13 particles with the Coulomb repulsion 1/r in a periodic 3D cell

13 identical classical particles lie in a periodic cell of volume 13, which is a cube. They and their images interact by v(r) = 1/r, in a uniform neutralizing background. Enclose e₀, the least value of the energy per particle e.

Bounds, including those on the frustration, are rounded outwards (lower ones down, upper ones up). Gaps come from the printed bounds.

The edges are 2.351, 2.351, 2.351, and the wave exp(2πik·x) with indices (n₁ n₂ n₃) has k² = q/5.529, where q = n₁² + n₂² + n₃². Take Ewald's split v = s + w with s = erfc(√π r)/r, and let a hat denote the Fourier transform. Then e = b + ½ Σ s(r) + ½ Σ m ŵ(k). The first sum is over a particle's partners and images, averaged over particles, and the second over k ≠ 0, with m = |Σ exp(2πik·x)|²/169. The constant is b = [−ŝ(0) − w(0)]/2 = −1.5. Both sums are nonnegative, and a particle's own images give 4.81×10⁻⁹, so e₀ ≥ −1.5000.

A Bravais lattice fits if its reciprocal basis has integer indices with determinant ±13. The best found are:
basis | q | first three r (partners) | ½ Σ s | ½ Σ m ŵ | e, at most
(1 0 2) (1 2 −1) (2 −1 −1) | 5, 6, 6 | 0.974 (2), 0.991 (2), 1.07 (2) | 0.0376 | 0.0426 | −1.4198
(1 0 2) (2 −1 0) (2 2 −1) | 5, 5, 9 | 0.829 (2), 1.158 (2), 1.213 (2) | 0.05461 | 0.05302 | −1.3923
(1 −1 −1) (2 −1 2) (2 2 1) | 3, 9, 9 | 0.922 (6), 1.458 (6), 1.597 (6) | 0.0683 | 0.1123 | −1.319
(1 −1 −1) (1 0 2) (2 3 0) | 3, 5, 13 | 0.677 (2), 1.115 (2), 1.172 (2) | 0.142 | 0.138 | −1.220
The best of 304 numerical descents is lower by 0.0106. A particle's nearest partners average 0.62 at 0.95–0.96, 0.31 at 1.01, 0.62 at 1.02, 3.85 at 1.03–1.08, 0.77 at 1.09–1.11 and 1.08 at 1.13–1.14, and its verified energy gives e₀ ≤ −1.4304.

Following Delsarte and Yudin, move a function g(x) = Σ g_k cos(2πk·x)/13 from the first sum to the second. Both stay nonnegative if g lies below s summed over images and g_k ≥ −ŵ(k), and the bound rises by [g₀ − g(0)]/2. Linear programs find g, and Taylor bounds on boxes prove the inequality. Gaps are relative to the 0.0696 between b and the upper bound. Unused waves have g_k = 0, so their ½ Σ m ŵ is dropped, which is listed for the best trial on the same scale. The relaxed (dual) optimum can give an unused wave an impossible m ≤ −0.002, and the first with k² < 5.5 is named.
q up to | waves | lower bound | gap | dropped | violated | seconds
2 | 18 | −1.4880 | 83% | 53% | m(1 1 1) = −0.38 | 0.1
4 | 32 | −1.4740 | 63% | 52% | m(2 1 0) = −0.018 | 0.2
6 | 80 | −1.4538 | 34% | 7.0% | m(3 1 1) = −0.19 | 0.1
13 | 202 | −1.4405 | 15% | 0.13% | m(3 2 1) = −0.056 | 0.3
20 | 388 | −1.4401 | 14% | under 0.1% | m(5 1 0) = −0.074 | 0.4
27 | 618 | −1.4400 | 14% | under 0.1% | – | 0.5
So −1.4400 ≤ e₀ ≤ −1.4304.

Some waves of the best certificate, with m averaged over those related by symmetry (uncertified; 0 means zero within the solvers' tolerance):
indices | number | q | k | ŵ | ŵ + g_k | m, relaxed | m, trial
(1 0 0) | 6 | 1 | 0.425 | 0.997 | 1.00 | 0 | 2×10⁻⁶
(1 1 0) | 12 | 2 | 0.601 | 0.282 | 0.264 | 0 | 9×10⁻⁵
(1 1 1) | 8 | 3 | 0.737 | 0.107 | 0.0827 | 0 | 0.00073
(2 0 0) | 6 | 4 | 0.851 | 0.0453 | 0.0247 | 0 | 0.0019
(2 1 0) | 24 | 5 | 0.951 | 0.0205 | 0.0039 | 0 | 0.029
(2 1 1) | 24 | 6 | 1.042 | 0.00970 | 0 | 0.21 | 0.21
(2 2 0) | 12 | 8 | 1.203 | 0.00233 | 0 | 0.29 | 0.15
(2 2 1) | 24 | 9 | 1.276 | 0.00118 | 0 | 0.11 | 0.085
(3 0 0) | 6 | 9 | 1.276 | 0.00118 | 0 | 0.34 | 0.15
Over all waves, and from unrounded values, the trial's ½ Σ (ŵ + g_k) m is 36% of the gap, with 14% from (2 1 0), and its pairs' s − g is the rest.

The infinite bcc crystal has e = −1.4442. This cell provably frustrates it, by between 0.0042 and 0.014 per particle.